Ground-state bootstrap of an anharmonic well in a magnetic field

A spinless particle of unit mass and charge moves in ℝ³, with ħ = 1, in a uniform field B = 4 along z. H = ½(p − A)² + V, with A = ½B(−y, x, 0) and
  V = −0.5(x² + y² + z²) + (x² + y² + z²)² + 0.25x².
Bound the ground energy E₀ on both sides.

Bounds, including those on V and trial energies, are rounded outwards (lower ones down, upper ones up). Widths, growth factors and percentages come from the printed numbers, and keep two significant digits.

Expanded,
  H = 0.5p_x² + 0.5p_y² + 0.5p_z² − 2xp_y + 2yp_x + x⁴ + 2x²y² + 2x²z² + y⁴ + 2y²z² + z⁴ + 1.75x² + 1.5y² − 0.5z².
Means are averaged over the symmetries z → −z; (x, y) → (−x, −y); y → −y with complex conjugation. The equations of motion are
  i[H, x] = p_x + 2y
  i[H, y] = p_y − 2x
  i[H, z] = p_z
  i[H, p_x] = 2p_y − 4x³ − 4xy² − 4xz² − 3.5x
  i[H, p_y] = −2p_x − 4x²y − 4y³ − 4yz² − 3y
  i[H, p_z] = −4x²z − 4y²z − 4z³ + z
and stationarity gives
  O = xy: ⟨xp_y⟩ + ⟨yp_x⟩ − 2⟨x²⟩ + 2⟨y²⟩ = 0
  O = xp_x: ⟨p_x²⟩ + 2⟨xp_y⟩ + 2⟨yp_x⟩ − 4⟨x⁴⟩ − 4⟨x²y²⟩ − 4⟨x²z²⟩ − 3.5⟨x²⟩ = 0
  O = yp_y: ⟨p_y²⟩ − 2⟨xp_y⟩ − 2⟨yp_x⟩ − 4⟨x²y²⟩ − 4⟨y⁴⟩ − 4⟨y²z²⟩ − 3⟨y²⟩ = 0
  O = zp_z: ⟨p_z²⟩ − 4⟨x²z²⟩ − 4⟨y²z²⟩ − 4⟨z⁴⟩ + ⟨z²⟩ = 0
No operator lowers the ground energy, so ⟨O†[H, O]⟩ ≥ 0:
  O = x − iy: −⟨xp_y⟩ + ⟨yp_x⟩ + 2⟨x²⟩ + 2⟨y²⟩ + 1 ≥ 0
  O = p_x + ip_y: −2⟨p_x²⟩ − 2⟨p_y²⟩ + 4⟨x³p_y⟩ − 4⟨x²yp_x⟩ + 4⟨xy²p_y⟩ + 4⟨xz²p_y⟩ − 4⟨y³p_x⟩ − 4⟨yz²p_x⟩ + 3.5⟨xp_y⟩ − 3⟨yp_x⟩ + 8⟨x²⟩ + 8⟨y²⟩ + 4⟨z²⟩ + 3.25 ≥ 0
  O = p_x − ip_y: 2⟨p_x²⟩ + 2⟨p_y²⟩ − 4⟨x³p_y⟩ + 4⟨x²yp_x⟩ − 4⟨xy²p_y⟩ − 4⟨xz²p_y⟩ + 4⟨y³p_x⟩ + 4⟨yz²p_x⟩ − 3.5⟨xp_y⟩ + 3⟨yp_x⟩ + 8⟨x²⟩ + 8⟨y²⟩ + 4⟨z²⟩ + 3.25 ≥ 0
  O = p_x − ix: −⟨p_x²⟩ + 2⟨xp_y⟩ − 2⟨yp_x⟩ − 4⟨x⁴⟩ − 4⟨x²y²⟩ − 4⟨x²z²⟩ + 2.5⟨x²⟩ + 2⟨y²⟩ + 2⟨z²⟩ + 2.25 ≥ 0
  O = p_z − iz: −⟨p_z²⟩ − 4⟨x²z²⟩ − 4⟨y²z²⟩ − 4⟨z⁴⟩ + 2⟨x²⟩ + 2⟨y²⟩ + 7⟨z²⟩ ≥ 0
Products of x and p are Weyl-ordered.

The lowest Landau level and V ≥ −0.063, which a sum of squares proves, give E₀ ≥ 1.937. With mixed moments, H equals 2.6 + Σ v†Gv, where the positive pivots of G's Gaussian elimination show that it is a sum of squares:
  v = (x² + y² + z², 1), G = [1, −0.755; −0.755, 0.599], pivots ≈ 1.0, 0.029
    v†Gv = x⁴ + 2x²y² + 2x²z² + y⁴ + 2y²z² + z⁴ − 1.51x² − 1.51y² − 1.51z² + 0.599
  v = (p_y, ip_x, iy, x), G = [0.5, −0.4, −1.22, −1; −0.4, 0.5, 1, 1.27; −1.22, 1, 3.01, 2.51; −1, 1.27, 2.51, 3.26], pivots ≈ 0.50, 0.18, 0.030, 0.031
    v†Gv = 0.5p_x² + 0.5p_y² − 2xp_y + 2yp_x + 3.26x² + 3.01y² − 2.49
  v = (ip_z, z), G = [0.5, 0.709; 0.709, 1.01], pivots ≈ 0.50, 0.0046
    v†Gv = 0.5p_z² + 1.01z² − 0.709
So E₀ ≥ 2.6.

By themselves, squares O†O with O above weight 2 add nothing, since their leading terms can't cancel. They count in the rows that impose both ⟨O†O⟩ ≥ 0 and ⟨O†[H, O]⟩ ≥ 0. The weights are 1 for x, y and z and 2 for each momentum. The table has the least and greatest ⟨H⟩ that the constraints allow, for all O up to a weight, from exactly checked semidefinite duals. The width between them is relative to E₀ − min V ≈ 3.01.

constraints | free moments | lower | upper | width | seconds
squares only | 14 | 2.64 | none | — | 0.04
both, weight 2 | 13 | 2.64 | 3.37 | 0.24 | 0.09
both, weight 3 | 34 | 2.9465 | 2.987 | 0.013 | 0.3
both, weight 4 | 71 | 2.9487437 | 2.948822 | 2.6×10⁻⁵ | 1
both, weight 5 | 139 | 2.94875000 | 2.94875004 | 1.3×10⁻⁸ | 11

A trial state with 24 oscillator states a mode gives E₀ ≤ 2.94875002. With constraints left out at weight 3, each bound's distance from the opposite end of the best interval, [2.94875000, 2.94875002], grows by the factor in brackets:

restriction | lower | upper
momenta appear in no product | 2.919 (×13) | 3.37 (×11)
no O above weight 2 mixes variables | 2.923 (×11) | 3.040 (×2.4)
⟨O†[H, O]⟩ ≥ 0 only to weight 2, stationarity kept | 2.64 (×140) | 3.37 (×11)
⟨O†O⟩ only to weight 2 | 2.64 (×140) | 3.37 (×11)

With ⟨H⟩ at most the trial state's energy, the constraints bound other means, beside uncertified values.

mean of | certified at weight 3 | an optimum with squares only
L = xp_y − yp_x | [0.0003, 0.0050] | 0.0025
x² + y² | [0.3735, 0.3767] | 0.40
x² − y² | [−0.0162, −0.0120] | −0.022
(x² + y²)² | [0.2694, 0.2736] | 0.22

The trial states (x + iy)ᵐ exp(−(x² + y²)/4v − z²/1) have energies
  m = 0: 0.25/v + 0.5625 + 4.25v + 8v² ≤ 2.975 at v = 0.19
  m = 1: 0.5/v − 1.4375 + 8.5v + 24v² ≤ 3.643 at v = 0.17
At B = 0, weight 3 and a trial state put the ground energy in [2.0798, 2.0838], so the diamagnetic shift is in [0.86495, 0.86896]. Keeping the zero-field state adds B²⟨x² + y²⟩/8 ≈ 1.014, which is 17% above the shift's upper bound. In other fields, at weight 3:

B | E₀ | ⟨xp_y − yp_x⟩
2 | [2.322, 2.381] | [−0.003, 0.019]
6 | [3.770, 3.803] | [0.001, 0.013]
8 | [4.683, 4.714] | [0.0019, 0.0112]